Moment hierarchy for the spin-1/2 Heisenberg model on a four-coordinated hexagonal net, J = (1, 0.2)

Spins 1/2 sit on an infinite four-coordinated hexagonal net. Its 3D cell has six sites (A1 to A6), and A2(1,0,0) is A2 shifted by (1,0,0) cells. Each cell's twelve bonds form two symmetry classes:
class 1, J₁ = 1: A1–A2, A1–A2(1,0,0), A3–A6, A3–A6(−1,−1,0), A4–A5, A4–A5(0,1,0) (making chains)
class 2, J₂ = 0.2: A1–A4(0,−1,−1), A1–A6(−1,−1,0), A2–A3, A2–A5(−1,0,−1), A3–A4, A5–A6 (making chains)
H = Σ J Sᵢ·Sⱼ counts each bond once, with ħ = 1. Bound the ground-state energy per site, e.

Bounds and proved ranges are rounded outwards (lower ends down, upper ends up), and a tiny safety margin can shift even round values. Gaps and percentages come from the printed numbers.

Let c₁, c₂ be the means of ⟨S·S⟩ over each class. Then e = c₁ + 0.2 c₂. Squares give a first bound. Their four-spin terms cancel by S×S = iS, and an unbonded pair is given its extreme S·S.
Let S be A1's spin, and L₁ the sum over A2, A2(1,0,0) and L₂ the sum over A4(0,−1,−1), A6(−1,−1,0). For U = −2.09 S − 0.5 L₁ − 0.08 L₂ + iS×(L₁ + 0.16 L₂) and V = 1.04 + S·(L₁ + 0.16 L₂),
  0 ≤ U†·U + V² = 4.357675 + 6.35 S·L₁ + 1.2848 S·L₂ + L₁² + 0.32 L₁·L₂ + 0.0256 L₂².
On average S·L₁ = 2c₁, S·L₂ = 2c₂, L₁² ≤ 2, L₁·L₂ ≤ 1 and L₂² ≤ 2, so 12.7 c₁ + 2.5696 c₂ ≥ −6.728875.
Multiplying by 0.07874 gives e ≥ −0.52984 + R, with the remainder R = 0.000002 c₁ − 0.00234 c₂ (rounded away from zero). Since c₁ ≥ −3/4 and c₂ ≤ 1/4, R ≥ −0.00059. So e ≥ −0.5305.

Any state bounds e from above. These repeat a unit along the given cell vectors, perhaps with commuting or disjoint gates on top, so that interval arithmetic can evaluate them on the infinite lattice.
optimized unit | repeated by | e ≤
six unentangled spins | (1,0,0) (0,1,0) (0,0,1) | −0.3 + 10⁻⁶
six spins with 12 commuting gates exp(−iθSᶻSᶻ), one a bond, in local axes | (1,0,0) (0,1,0) (0,0,1) | −0.4349
two 12-site clusters | (2,0,0) (1,2,0) (0,0,1) | −0.4300
two 12-site clusters joined by four 4-site gates | (2,0,0) (1,2,0) (0,0,1) | −0.4526

The matrix ⟨P†Q⟩ over any list of operators is positive semidefinite in every state. A ground state averaged over symmetries keeps its energy, so entries can be equated under translations and 12 point operations, and many vanish or coincide by spin symmetries and time reversal. Optimizing over the remaining entries, or moments, is a semidefinite program, whose dual certificate is verified in interval arithmetic. The list is centred on A1, with 1 included, and reach is the sum of an operator's sites' distances from the centre, in bonds. For example, with A1, A2, A4(0,−1,−1) as sites 0 to 2, the matrix's real part, summed over components, includes
P \ Q | S₀ | S₁ | S₂ | iS₀×S₁ | iS₀×S₂
S₀ | 3/4 | c₁ | c₂ | −c₁ | −c₂
S₁ | c₁ | 3/4 | ⟨S₁·S₂⟩ | c₁ | 0
S₂ | c₂ | ⟨S₁·S₂⟩ | 3/4 | 0 | c₂
iS₀×S₁ | −c₁ | c₁ | 0 | 3/8 − (1/2)c₁ | (1/2)⟨S₁·S₂⟩
iS₀×S₂ | −c₂ | 0 | c₂ | (1/2)⟨S₁·S₂⟩ | 3/8 − (1/2)c₂

rung | operators added (how many) | moments | e ≥ | relative gap to −0.4526 | uncertified c₁, c₂ | seconds
1 | Sᵢ to reach 1 (5) | 6 | −0.9001 | 99% | −0.75, −0.75 | <0.1
2 | Sᵢ to reach 3 (39) | 108 | −0.9001 | 99% | −0.75, −0.75 | <0.1
3 | Sᵢ·Sⱼ on bonds to reach 3 (16) | 144 | −0.6223 | 37% | −0.56, −0.33 | <0.1
4 | Sᵢ×Sⱼ on bonds to reach 5 (44) | 547 | −0.4893 | 8.1% | −0.45, −0.17 | 0.1
5 | rank-2 SᵢSⱼ on bonds to reach 3 (16) | 547 | −0.4893 | 8.1% | −0.45, −0.17 | 0.2
6 | products of spins two steps apart to reach 2 (48) | 1021 | −0.4847 | 7.1% | −0.45, −0.16 | 0.6
7 | three-spin products to reach 2 (24) | 1117 | −0.4813 | 6.3% | −0.45, −0.15 | 0.7
8 | Sᵢ×Sⱼ on bonds to reach 7 (112); three-spin products to reach 5 (128) | 4342 | −0.4756 | 5.1% | −0.45, −0.14 | 20
Rank 2 is the symmetric traceless part of the tensor product, and pairs two steps apart get all three products. Three-spin products live on connected triples, as Sᵢ(Sⱼ·Sₖ) and Sᵢ·(Sⱼ×Sₖ). The levels of a two-arm star require 2c₁ ≥ −1, but rungs 1, 2 and 3 have −1.50, −1.50 and −1.12. Rung 4 has −0.90.

Starting from rung 7's −0.4813, each group of operators is either dropped or extended by one shell, and the extensions' gains were used to choose rung 8:
operators | e ≥ if dropped | next reach (how many) | moments | e ≥ if extended
Sᵢ | −0.4981 | 4 (97) | 1771 | −0.4801
Sᵢ·Sⱼ on bonds | −0.4816 | 5 (44) | 1416 | −0.4813
Sᵢ×Sⱼ on bonds | −0.4970 | 7 (112) | 2483 | −0.4787
rank-2 SᵢSⱼ on bonds | −0.4813 | 5 (44) | 1416 | −0.4813
products of spins two steps apart | −0.4828 | 4 (168) | 2871 | −0.4800
three-spin products | −0.4847 | 3 (72) | 1408 | −0.4789
Dropping Sᵢ costs most, 0.0168 or 59% of that rung's gap. Of the extensions that were run, that of Sᵢ×Sⱼ on bonds gains most, 0.0026 or 9.1% of that rung's gap. Adding Sᵢ·Sⱼ on bonds gained 0.2778 at first, but only 0.0003 of that is lost by dropping them now.

Rung 8 raises the −0.5305 worked out above to −0.4756, with a separate certificate that isn't printed. So −0.4756 ≤ e ≤ −0.4526, which is 0.1526 to 0.1756 below the unentangled state's −0.3. Quantum Monte Carlo on 864 sites at temperature 1/40 gives an uncertified −0.4584 ± 0.0001, 75% of the way from the lower bound to the upper. Minimizing and maximizing a mean under rung 7 and e ≤ −0.4526 bounds it too.
symmetry-averaged mean | rung 8, uncertified | best trial state | proved range
c₁ | −0.447 | −0.432 | −0.462 to −0.395
c₂ | −0.144 | −0.104 | −0.287 to 0.042
S·S on A1–A3 (2 steps) | 0.127 | not run | −0.063 to 0.220
S·S on A1–A3(1,0,0) (2 steps) | 0.119 | not run | −0.077 to 0.212
S·S on A1–A6 (3 steps) | −0.118 | not run | −0.263 to 0.105
S·S on A1–A4 (3 steps) | −0.122 | not run | −0.285 to 0.244
S·S on A1–A3(0,−1,0) (4 steps) | 0.116 | not run | not run

At other values of J₂, rung 7 and a state with commuting gates, its repeating unit and angles chosen afresh for each row, give these bounds, beside the rung's uncertified means:
J₂ | e ≥ | e ≤ | relative gap | c₁ | c₂ | S·S on A1–A3
−0.4 | −0.5070 | −0.4643 | 9.2% | −0.45 | 0.15 | −0.17
−0.2 | −0.4789 | −0.4325 | 11% | −0.45 | 0.12 | −0.14
0 | −0.4615 | −0.4045 | 14% | −0.46 | 0.00 | 0.00
0.4 | −0.5183 | −0.4743 | 9.3% | −0.43 | −0.22 | 0.17
0.6 | −0.5676 | −0.5224 | 8.7% | −0.40 | −0.27 | 0.20
1 | −0.6932 | −0.6394 | 8.4% | −0.35 | −0.35 | 0.21